The saturation field of a Heisenberg magnet on a square

Site i has spin sᵢ and spin vector Sᵢ (ħ = 1). When −BΣᵢ Sᵢᶻ is added, the fully polarized state is a ground state exactly when B ≥ B*. Enclose B* for
  (a) H = S₁·S₂ + S₁·S₄ + S₂·S₃ + S₃·S₄, with all spins 1
  (b) H = S₁·S₂ + S₁·S₄ + S₂·S₃ + S₃·S₄, with all spins 3/2
  (c) H = S₁·S₂ + S₁·S₄ + S₂·S₃ + S₃·S₄, with all spins 1/2
  (d) H = 2S₁·S₂ + 2S₁·S₄ + 3S₂·S₃ + 3S₃·S₄, with all spins 1/2

Bounds are rounded outwards (lower ones down, upper ones up). Percentages come from the rounded numbers as printed.

(a) Put nᵢ = sᵢ − Sᵢᶻ ≥ 0 and let J be the couplings. Counted from the polarized state, the energy is Σ Jnᵢnⱼ + Σ (B − Σⱼ Jsⱼ)nᵢ plus the transverse exchange. With |A|² = A†A, that exchange is the cross part of W/2, where
  W = (1/2)|2S₁⁺ + S₂⁺ + S₄⁺|² + (1/2)|S₂⁺ + 2S₃⁺ + S₄⁺|² + |S₂⁺ − S₄⁺|².
The rest of W is Σ κᵢSᵢ⁻Sᵢ⁺, and Sᵢ⁻Sᵢ⁺ = nᵢ(2sᵢ + 1 − nᵢ) ≤ 2sᵢnᵢ. Both W and Σ Jnᵢnⱼ are nonnegative and can be dropped. So no number of flips lowers the energy once B ≥ Σⱼ Jsⱼ + κᵢsᵢ at every site:
site | Σⱼ Jsⱼ | κᵢ | field
1 | 2 | 2 | 4
2 | 2 | 1/2 + 1/2 + 1 = 2 | 4
3 | 2 | 2 | 4
4 | 2 | 1/2 + 1/2 + 1 = 2 | 4
So B* ≤ 4.

One magnon, made by Σ uᵢSᵢ⁻, lowers the energy if B < Σ Jsᵢsⱼ(uᵢ − uⱼ)²/Σ sᵢuᵢ². With u = (1, −1, 1, −1),
  B* ≥ [4·2²]/[4·1²] = 4. The bounds meet, so B* = 4.

(b) Now
  W = (1/2)|2S₁⁺ + S₂⁺ + S₄⁺|² + (1/2)|S₂⁺ + 2S₃⁺ + S₄⁺|² + |S₂⁺ − S₄⁺|².
It is enough that B reach these fields:
site | Σⱼ Jsⱼ | κᵢ | field
1 | 3 | 2 | 6
2 | 3 | 1/2 + 1/2 + 1 = 2 | 6
3 | 3 | 2 | 6
4 | 3 | 1/2 + 1/2 + 1 = 2 | 6
So B* ≤ 6.

With u = (1, −1, 1, −1),
  B* ≥ [9·2²]/[6·1²] = 6. The bounds meet, so B* = 6.

(c) Now
  W = (1/2)|2S₁⁺ + S₂⁺ + S₄⁺|² + (1/2)|S₂⁺ + 2S₃⁺ + S₄⁺|² + |S₂⁺ − S₄⁺|².
It is enough that B reach these fields:
site | Σⱼ Jsⱼ | κᵢ | field
1 | 1 | 2 | 2
2 | 1 | 1/2 + 1/2 + 1 = 2 | 2
3 | 1 | 2 | 2
4 | 1 | 1/2 + 1/2 + 1 = 2 | 2
So B* ≤ 2.

With u = (1, −1, 1, −1),
  B* ≥ [2²]/[2·1²] = 2. The bounds meet, so B* = 2.

(d) Now
  W = (1/2)|2S₂⁺ + 3S₃⁺ + 2S₄⁺|² + (1/14)|4S₁⁺ + 7S₂⁺ − 4S₄⁺|² + (11/42)|4S₁⁺ + 3S₄⁺|² + (7/6)|S₁⁺|².
It is enough that B reach these fields:
site | Σⱼ Jsⱼ | κᵢ | field
1 | 2 | 8/7 + 88/21 + 7/6 = 13/2 | 21/4
2 | 5/2 | 2 + 7/2 = 11/2 | 21/4
3 | 3 | 9/2 | 21/4
4 | 5/2 | 2 + 8/7 + 33/14 = 11/2 | 21/4
So B* ≤ 21/4.

With u = (2, −3, 4, −3),
  B* ≥ [5² + (3/2)·7²]/[(1/2)·2² + 3² + (1/2)·4²] = 197/38 ≥ 5.1842.

Hence 5.1842 ≤ B* ≤ 5.25, a gap of 1.3% of the lower bound. Numerically (uncertified) B* ≈ 5.1861, so the upper bound has 97% of the slack.